Casimir bounds for spins 1/2 and 1 on a triangle of triangles

Sites 1, 3, 4, 6, 7, 9 have spin s = 1; sites 2, 5, 8 have spin s = 1/2. H = Σ J Sᵢ·Sⱼ over 12 bonds:
J = 1 on 1–2, 2–3, 4–5, 5–6, 7–8, 8–9
J = −1 on 1–3, 1–9, 3–4, 4–6, 6–7, 7–9
Bound E₀, the lowest of its 5832 energies, by splitting H into solvable pieces.

Bounds are rounded outwards (lower ones down, upper ones up). Gaps, the slack and its shares come from the printed numbers.

If H is a sum of pieces, E₀ is at least the sum of their lowest eigenvalues. S(A) sums the spins on the sites A, so S(A)² = Σ s(s+1) + 2Σ Sᵢ·Sⱼ. Two such spins of sizes a and b, coupled to c (written a ⊗ b → c), have S(A)·S(B) = [c(c+1) − a(a+1) − b(b+1)]/2. Images are under the 6 symmetries generated by (1 3)(4 9)(5 8)(6 7) and (1 4 7)(2 5 8)(3 6 9).

Minimizing each bond, E₀ ≥ −6×(1/2)×(1 + 1) − 6×1×1 = −12. That would need S₂·S(1,3) = −2×1 = −2, below its minimum −1.5.

A star is a site with some of its neighbours. A linear program shares the couplings among stars:
  S₂·S(1,3) ≥ −(1/2)×(2 + 1) = −1.5; likewise S₅·S(4,6) and S₈·S(7,9)
  −S₁·S₃ ≥ −1×1 = −1; likewise S₄·S₆ and S₇·S₉
  −S₁·S₉ ≥ −1×1 = −1; likewise S₃·S₄ and S₆·S₇
So E₀ ≥ −3×1.5 − 3×1 − 3×1 = −10.5. Triangles such as S(1,2,3)² gain nothing.

Any state's mean energy bounds E₀ from above. A collinear state with 2, 5, 8 down satisfies every bond and gives −6×1 − 6×0.5 = −9. In a coupled state Sᵢ acts as gᵢS(A) (projection theorem), with g = 1 at first. Joining A to B adds the energy K times the product S(A)·S(B), where K = Σ J gᵢgⱼ over the bonds between them:
  Align S(1,3) to 2: g = 1/2, inner bonds −1×1 = −1.
  Align S(4,6) to 2: g = 1/2, inner bonds −1×1 = −1.
  Align S(7,9) to 2: g = 1/2, inner bonds −1×1 = −1.
  S(4,6) with S₅, 2 ⊗ 1/2 → 3/2: product (3.75 − 6 − 0.75)/2 = −1.5, K = 2×1×(1/2) = 1, energy −1.5; g scales by (6 − 1.5)/3.75 = 6/5 and −1/5.
  S(7,9) with S₈, 2 ⊗ 1/2 → 3/2: product (3.75 − 6 − 0.75)/2 = −1.5, K = 2×1×(1/2) = 1, energy −1.5; g scales by (6 − 1.5)/3.75 = 6/5 and −1/5.
  S(4,5,6) with S(7,8,9), 3/2 ⊗ 3/2 → 3: product (12 − 3.75 − 3.75)/2 = 2.25, K = −1×(3/5)×(3/5) = −0.36, energy −0.81; g scales by 1/2 and 1/2.
  S(1,3) with S₂, 2 ⊗ 1/2 → 3/2: product (3.75 − 6 − 0.75)/2 = −1.5, K = 2×1×(1/2) = 1, energy −1.5; g scales by (6 − 1.5)/3.75 = 6/5 and −1/5.
  S(1,2,3) with S(4…9), 3/2 ⊗ 3 → 9/2: product (24.75 − 3.75 − 12)/2 = 4.5, K = −2×1×(3/10)×(3/5) = −0.36, energy −1.62.
So E₀ ≤ −3×1 − 3×1.5 − 0.81 − 1.62 = −9.93, with S = 9/2.

method | certified E₀ | relative gap to −10.149
12 bonds | ≥ −12.000 | 18%
+ 27 stars | ≥ −10.500 | 3.5%
+ 3 triangles | ≥ −10.500 | 3.5%
+ mixtures of S(A)², S(B)², S(A)·S(B) (0.1 s) | ≥ −10.500 | 3.5%
SDP, ⟨O†O⟩ ≥ 0 for O linear in the spins (8 moments, <0.1 s) | ≥ −19.349 | 91%
SDP, O quadratic (112 moments, <0.1 s) | ≥ −10.170 | 0.21%
collinear | ≤ −9.000 | 11%
coupled | ≤ −9.930 | 2.2%
diagonalization (blocks ≤ 272, <0.1 s) | −10.150 to −10.149 | 0

Uncertified ⟨Sᵢ·Sⱼ⟩, averaged over images, in the ground state (coupled state in brackets): −0.728 (−0.750) on 1–2, 0.997 (1.000) on 1–3, 0.929 (0.810) on 1–9. The last split's slack, −10.149 + 10.5 = 0.351, divides among its pieces by how far their means in that state (from unrounded correlations) exceed their minima:
piece | mean | minimum | share with images
−S₁·S₉ | −0.9293 | −1 | 60%
S₂·S(1,3) | −1.4567 | −1.5 | 37%
−S₁·S₃ | −0.9972 | −1 | 2%
Rounding makes the shares total 99%.

Diagonalization finds S = 9/2 for the ground state. It puts other total spins, led by 7/2, above −8.941, so at least 1.208 higher.